Heisenberg square-lattice fragment of six spins with a staggered mode

With Pauli matrices X, Y, Z, and no cut-off on the quanta, whose energy is the unit,
H = h + a†a + gV(a + a†), g = 0.3,
h = X₁X₂ + Y₁Y₂ + Z₁Z₂ + X₂X₃ + Y₂Y₃ + Z₂Z₃ + X₃X₄ + Y₃Y₄ + Z₃Z₄ + X₃X₆ + Y₃Y₆ + Z₃Z₆ + X₄X₅ + Y₄Y₅ + Z₄Z₅ + X₅X₆ + Y₅Y₆ + Z₅Z₆,
V = Z₁ − Z₂ + Z₃ − Z₄ + Z₅ − Z₆.
Enclose the lowest energy E.

Bounds are rounded outwards (lower ones down, upper ones up). Gaps come from the printed numbers.

h has the lowest level −11.403. With |A|² = A†A, dropping |a + gV|² leaves h − 0.09V² ≥ −13.198, where
V² = 6 − 2(Z₁Z₂ − Z₁Z₃ + Z₁Z₄ − Z₁Z₅ + Z₁Z₆ + Z₂Z₃ − Z₂Z₄ + Z₂Z₅ − Z₂Z₆ + Z₃Z₄ − Z₃Z₅ + Z₃Z₆ + Z₄Z₅ − Z₄Z₆ + Z₅Z₆).
The bound ignores the commutators
C = [h, V] = 4i(X₁Y₂ − Y₁X₂ − X₂Y₃ + Y₂X₃ + X₃Y₄ − Y₃X₄ + X₃Y₆ − Y₃X₆ − X₄Y₅ + Y₄X₅ + X₅Y₆ − Y₅X₆),
D = [V, C] = −16(X₁X₂ + Y₁Y₂ + X₂X₃ + Y₂Y₃ + X₃X₄ + Y₃Y₄ + X₃X₆ + Y₃Y₆ + X₄X₅ + Y₄Y₅ + X₅X₆ + Y₅Y₆),
C†C = 192 − 32(Z₁Z₂ − X₁X₃ − Y₁Y₃ + Z₂Z₃ − X₂X₄ − Y₂Y₄ − X₂X₆ − Y₂Y₆ + Z₃Z₄ + Z₃Z₆ + Z₄Z₅ + Z₅Z₆) + 64(X₃X₅ + Y₃Y₅ + X₄X₆ + Y₄Y₆) + 32(X₁Y₂X₃Y₄ − X₁Y₂Y₃X₄ − Y₁X₂X₃Y₄ + Y₁X₂Y₃X₄ + X₁Y₂X₃Y₆ − X₁Y₂Y₃X₆ − Y₁X₂X₃Y₆ + Y₁X₂Y₃X₆ − X₁Y₂X₄Y₅ + X₁Y₂Y₄X₅ + Y₁X₂X₄Y₅ − Y₁X₂Y₄X₅ + X₁Y₂X₅Y₆ − X₁Y₂Y₅X₆ − Y₁X₂X₅Y₆ + Y₁X₂Y₅X₆ + X₂Y₃X₄Y₅ − X₂Y₃Y₄X₅ − Y₂X₃X₄Y₅ + Y₂X₃Y₄X₅ − X₂Y₃X₅Y₆ + X₂Y₃Y₅X₆ + Y₂X₃X₅Y₆ − Y₂X₃Y₅X₆ − X₃X₄Y₅Y₆ − X₃Y₄Y₅X₆ − Y₃X₄X₅Y₆ − Y₃Y₄X₅X₆) + 64(X₃Y₄X₅Y₆ + Y₃X₄Y₅X₆).

Eigenstates have ⟨[H, Va]⟩ = ⟨(C − V)a − gV²⟩ = 0. Adding cg times this and its adjoint turns the square into |a + g(1 − c)V − gcC|², and leaves h − g²[(1 + c²)V² − c(1 − c)D + c²C†C]. Its lowest level, a lower bound on E for any c, is at least −12.787 at c = 0.05, −12.531 at 0.1, −12.425 at 0.15, −12.919 at 0.2 and −14.346 at 0.25 (near the best of eleven values tried, 20 ms in all). For c = 0.15 the operator is
h − 0.092025V² + 0.011475D − 0.002025C†C.

The adiabatic bound works with the coordinate q = (a + a†)/2 instead. The zero-point energy of an oscillator of frequency κ gives a†a ≥ (1 − κ²)q² − (1 − κ)/2, and what is left can be minimized at each q. The lowest level of h + 0.6qV is concave in q, so it lies above its chords, and its slope is at most 3.6 in size. At q = 0, ±0.4, …, ±2.4 it is at least −11.404, −11.699, −12.431, −13.393, −14.482, −15.648, −16.867. With κ = 0.15 the worst piece is −10.126 − 2.7225q + 0.9775q² − 0.425, at q ≈ 1.393, so E ≥ −12.447. A finer and wider grid gives −12.435 at κ = 0.15, and a coherent state at q = 1.3 gives E ≤ −11.965.

Ritz gives −11.755 with 1 quantum, −11.906 with 2, −12.059 with 4 and −12.11495 with 8. From below, E ≥ x if every 64×64 pivot Fₙ = h + n − x − (n + 1)g²VFₙ₊₁⁻¹V is positive, where a completed square shows Fₙ ≥ n/2 for large n. With that and Ritz at 28 quanta, E is in [−12.1159476, −12.1159475] (0.1 s). Relative to the shift from h's level (≈ 0.713) the gaps are 152% (square), 43% (commutator) and 45% (adiabatic).

uncertified means | h | V² | D | C†C
lowest level at c = 0 | −11.17 | 22.52 | 108.82 | 199.37
at c = 0.15 | −10.97 | 24.37 | 102.15 | 192.13
Ritz state, with ⟨a†a⟩ ≈ 1.2 | −10.45 | 24.08 | 94.60 | 319.21

As g varies, with the lower bounds on the left:
g | square | commutator (c) | adiabatic (κ) | E | coherent state
0.075 | −11.502 | −11.450 (0.15) | −11.438 (0.94) | [−11.427, −11.426] | −11.403
0.15 | −11.808 | −11.599 (0.15) | −11.544 (0.75) | [−11.507, −11.506] | −11.403
0.225 | −12.355 | −11.889 (0.15) | −11.790 (0.35) | [−11.679, −11.678] | −11.414
0.3 | −13.198 | −12.425 (0.15) | −12.435 (0.15) | [−12.116, −12.115] | −11.965
0.45 | −16.049 | −15.329 (0.1) | −15.454 (0.05) | [−14.993, −14.992] | −14.962
0.6 | −20.796 | −20.144 (0.05) | −20.554 (0) | [−20.068, −20.067] | −20.053